Casimir bounds for Mn₄Cr₃ as a three-bladed propeller of triangles

Sites 1, 3, 5, 7 are Mn²⁺ (s = 5/2); sites 2, 4, 6 are Cr³⁺ (s = 3/2). H = Σ J Sᵢ·Sⱼ over 9 bonds (model values, cm⁻¹):
J = 4 on 1–2, 1–4, 1–6, 2–3, 4–5, 6–7
J = 2 on 1–3, 1–5, 1–7
Bound E₀, the lowest of its 82,944 energies, by splitting H into solvable pieces.

Bounds are rounded outwards (lower ones down, upper ones up). Gaps, the slack and its shares come from the printed numbers.

If H is a sum of pieces, E₀ is at least the sum of their lowest eigenvalues. S(A) sums the spins on the sites A, so S(A)² = Σ s(s+1) + 2Σ Sᵢ·Sⱼ. Two such spins of sizes a and b, coupled to c (written a ⊗ b → c), have S(A)·S(B) = [c(c+1) − a(a+1) − b(b+1)]/2. Images are under the 6 symmetries generated by (4 6)(5 7) and (2 4)(3 5).

Minimizing each bond, E₀ ≥ −6×4×(3/2)×(5/2 + 1) − 3×2×(5/2)×(5/2 + 1) = −178.5. That would need S₁·S(2…7) = −3×5.25 − 3×8.75 = −42, below its minimum −32.5.

A star is a site with some of its neighbours. A linear program shares the couplings among stars:
  2 S₁·S(3,5,7) ≥ −2×(5/2)×(15/2 + 1) = −42.5
  4 S₂·S(1,3) ≥ −4×(3/2)×(5 + 1) = −36; likewise S₄·S(1,5) and S₆·S(1,7)
So E₀ ≥ −42.5 − 3×36 = −150.5. No weights do better: ⟨Sᵢ·Sⱼ⟩ = −3.75 on 1–2, 1–4, 1–6; −85/12 on 1–3, 1–5, 1–7; −5.25 on 2–3, 4–5, 6–7 obeys all such inequalities at this energy. But it makes S(1,2,3)² = 21.25 + 2×(−3.75 − 85/12 − 5.25) = −131/12, below its minimum 0.75.

Adding triangles:
  S(1,2,3)² ≥ (1/2)×(3/2) = 0.75; likewise S(1,4,5)² and S(1,6,7)²
  2 S₂·S(1,3) ≥ −2×(3/2)×(5 + 1) = −18; likewise S₄·S(1,5) and S₆·S(1,7)
Pairs in several pieces get their full J: 2×2 = 4 on 1–2, 2–3 (and pairs equivalent by symmetry). Subtract the squares' s(s+1) terms, 6×8.75 + 3×3.75 = 63.75. So E₀ ≥ 3×0.75 − 3×18 − 63.75 = −115.5.

S(A)², S(B)² and S(A)·S(B) commute, so mixed pieces are solvable too, bonded or not:
  4 S₂·S(1,3) + S(1,3)² is least at 3/2 ⊗ 3 → 3/2: 4×(−6) + 12 = −12 [3 images]
Subtract the squares' s(s+1) terms, 6×8.75 = 52.5. So E₀ ≥ −3×12 − 52.5 = −88.5.

Any state's mean energy bounds E₀ from above. A collinear state with 2, 4, 6 down frustrates 1–3, 1–5, 1–7 and gives −6×15 + 3×12.5 = −52.5. In a coupled state Sᵢ acts as gᵢS(A) (projection theorem), with g = 1 at first. Joining A to B adds the energy K times the product S(A)·S(B), where K = Σ J gᵢgⱼ over the bonds between them:
  Align S(4,7) to 4: g = 3/8 for s = 3/2 and 5/8 for s = 5/2.
  Align S(5,6) to 4: g = 3/8 for s = 3/2 and 5/8 for s = 5/2.
  S₂ with S₃, 3/2 ⊗ 5/2 → 2: product (6 − 3.75 − 8.75)/2 = −3.25, K = 4, energy −13; g scales by (3.75 − 3.25)/6 = 1/12 and 11/12.
  S(4,7) with S(5,6), 4 ⊗ 4 → 3: product (12 − 20 − 20)/2 = −14, K = 2×4×(3/8)×(5/8) = 1.875, energy −26.25; g scales by 1/2 and 1/2.
  S(2,3) with S(4,5,6,7), 2 ⊗ 3 → 5: product (30 − 6 − 12)/2 = 6, K = 0, energy 0; g scales by (6 + 6)/30 = 2/5 and 3/5.
  S₁ with S(2…7), 5/2 ⊗ 5 → 5/2: product (8.75 − 8.75 − 30)/2 = −15, K = 4×(1/30) + 2×(11/30) + 2×4×(9/80) + 2×2×(3/16) = 151/60, energy −37.75.
So E₀ ≤ −13 − 26.25 − 37.75 = −77, with S = 5/2.

method | certified E₀ | relative gap to −83.762
9 bonds | ≥ −178.500 | 113%
+ 63 stars | ≥ −150.500 | 80%
+ 3 triangles | ≥ −115.500 | 38%
3 pieces as above | ≥ −88.500 | 5.7%
SDP, ⟨O†O⟩ ≥ 0 for O linear in the spins (6 moments, <0.1 s) | ≥ −97.501 | 16%
SDP, O quadratic (56 moments, <0.1 s) | ≥ −86.213 | 2.9%
collinear | ≤ −52.500 | 37%
coupled | ≤ −77.000 | 8.1%
diagonalization (blocks ≤ 1224, 2 s) | −83.763 to −83.762 | 0

Uncertified ⟨Sᵢ·Sⱼ⟩, averaged over images, in the ground state (coupled state in brackets): −2.32 (−1.29) on 1–2, −2.35 (−3.71) on 1–3, −3.48 (−3.27) on 2–3. The last split's slack, −83.762 + 88.5 = 4.738, divides among its pieces by how far their means in that state (from unrounded correlations) exceed their minima:
piece | mean | minimum | share with images
4 S₂·S(1,3) + S(1,3)² | −10.42 | −12 | 100%

Diagonalization finds S = 7/2 for the ground state, not the coupled state's 5/2. It puts other total spins, led by 5/2, above −83.567, so at least 0.195 cm⁻¹ higher.